Squares of differential operators for a quartic dispersion

(a) On the line, with p = −i d/dx, let H = p⁴ + x⁴ − 2x². Enclose E₀, the infimum of ⟨H⟩.
(b) As in (a), with H = p⁴ + 3x⁴ − 2x².

Bounds are rounded outwards (lower ones down, upper ones up). Gaps and percentages come from the rounded numbers as printed.

(a) H is real, so take ψ real. Products are reduced by parts: ∫fψψ′ = −½∫f′ψ², ∫fψ′ψ″ = −½∫f′ψ′² and ∫fψψ″ = ∫(½f″ψ² − fψ′²).

The squares
  ‖ψ″ + (5/24)ψ‖² = ⟨p⁴ − (5/12)p² + 25/576⟩
  ‖x²ψ − (13/12)ψ‖² = ⟨x⁴ − (13/6)x² + 169/144⟩
  (5/12)‖ψ′ + (3/5)xψ‖² = ⟨(5/12)p² + (3/20)x² − 1/4⟩
  (1/60)‖xψ‖² = ⟨(1/60)x²⟩
add up to ⟨H + 557/576⟩, so E₀ ≥ −557/576 > −0.968.

Mixing xψ′ into the squares does better:
  ‖ψ″ + x²ψ + (7/5)xψ′ + (2/5)ψ‖² = ⟨p⁴ − (1/25)px²p − (11/5)p² + x⁴ − (17/5)x² + 8/5⟩
  (1/25)‖xψ′ + ψ‖² = ⟨(1/25)px²p⟩
  (11/5)‖ψ′ + (35/44)xψ‖² = ⟨(11/5)p² + (245/176)x² − 7/4⟩
  (7/880)‖xψ‖² = ⟨(7/880)x²⟩
These add up to ⟨H − 3/20⟩, so E₀ ≥ 3/20 = 0.15.

The state e^(−3x²/8) has ⟨p⁴⟩ = 27/64, ⟨x⁴⟩ = 4/3 and ⟨x²⟩ = 2/3, so E₀ ≤ 27/64 + 4/3 − 4/3 = 27/64 < 0.422.

The state (1 + 2x²/5)e^(−3x²/5) has ⟨p⁴⟩ = 171/425, ⟨x⁴⟩ = 3275/2448 and ⟨x²⟩ = 145/204, so E₀ ≤ 171/425 + 3275/2448 − 145/102 = 1147/3600 < 0.319.

So 0.150 ≤ E₀ ≤ 0.319, a gap of 13% of the height above the least value of H's Weyl symbol (1.26). Numerically (uncertified) E₀ ≈ 0.2589. On the same scale the lower bounds −0.968 and 0.150 miss it by 97% and 8.6%, and the upper bounds 0.422 and 0.319 by 13% and 4.8%.

(b) The squares
  ‖ψ″ + (1/2)ψ‖² = ⟨p⁴ − p² + 1/4⟩
  3‖x²ψ − (1/2)ψ‖² = ⟨3x⁴ − 3x² + 3/4⟩
  ‖ψ′ + xψ‖² = ⟨p² + x² − 1⟩
add up to ⟨H⟩, so E₀ ≥ 0.

Mixing xψ′ into the squares does better:
  ‖ψ″ + (43/25)x²ψ + (46/25)xψ′ + (4/5)ψ‖² = ⟨p⁴ − (34/625)px²p − (86/25)p² + (1849/625)x⁴ − (4214/625)x² + 326/125⟩
  (26/625)‖x²ψ + (11/13)xψ′ − (5/13)ψ‖² = ⟨(242/8125)px²p + (26/625)x⁴ − (86/625)x² + 32/1625⟩
  (8/325)‖xψ′ + (7/8)ψ‖² = ⟨(8/325)px²p − 7/2600⟩
  (86/25)‖ψ′ + (51/43)xψ‖² = ⟨(86/25)p² + (5202/1075)x² − 102/25⟩
  (44/1075)‖xψ‖² = ⟨(44/1075)x²⟩
These add up to ⟨H − 291/200⟩, so E₀ ≥ 291/200 = 1.455.

The state e^(−2x²/3) has ⟨p⁴⟩ = 4/3, ⟨x⁴⟩ = 27/64 and ⟨x²⟩ = 3/8, so E₀ ≤ 4/3 + 81/64 − 3/4 = 355/192 < 1.849.

The state (1 + x²/3)e^(−5x²/6) has ⟨p⁴⟩ = 1475/1476, ⟨x⁴⟩ = 423/820 and ⟨x²⟩ = 35/82, so E₀ ≤ 1475/1476 + 1269/820 − 35/41 = 3124/1845 < 1.694.

So 1.455 ≤ E₀ ≤ 1.694, a gap of 12% of the height above the least value of H's Weyl symbol (1.95). Numerically (uncertified) E₀ ≈ 1.6127. On the same scale the lower bounds 0.000 and 1.455 miss it by 83% and 8.1%, and the upper bounds 1.849 and 1.694 by 12% and 4.2%.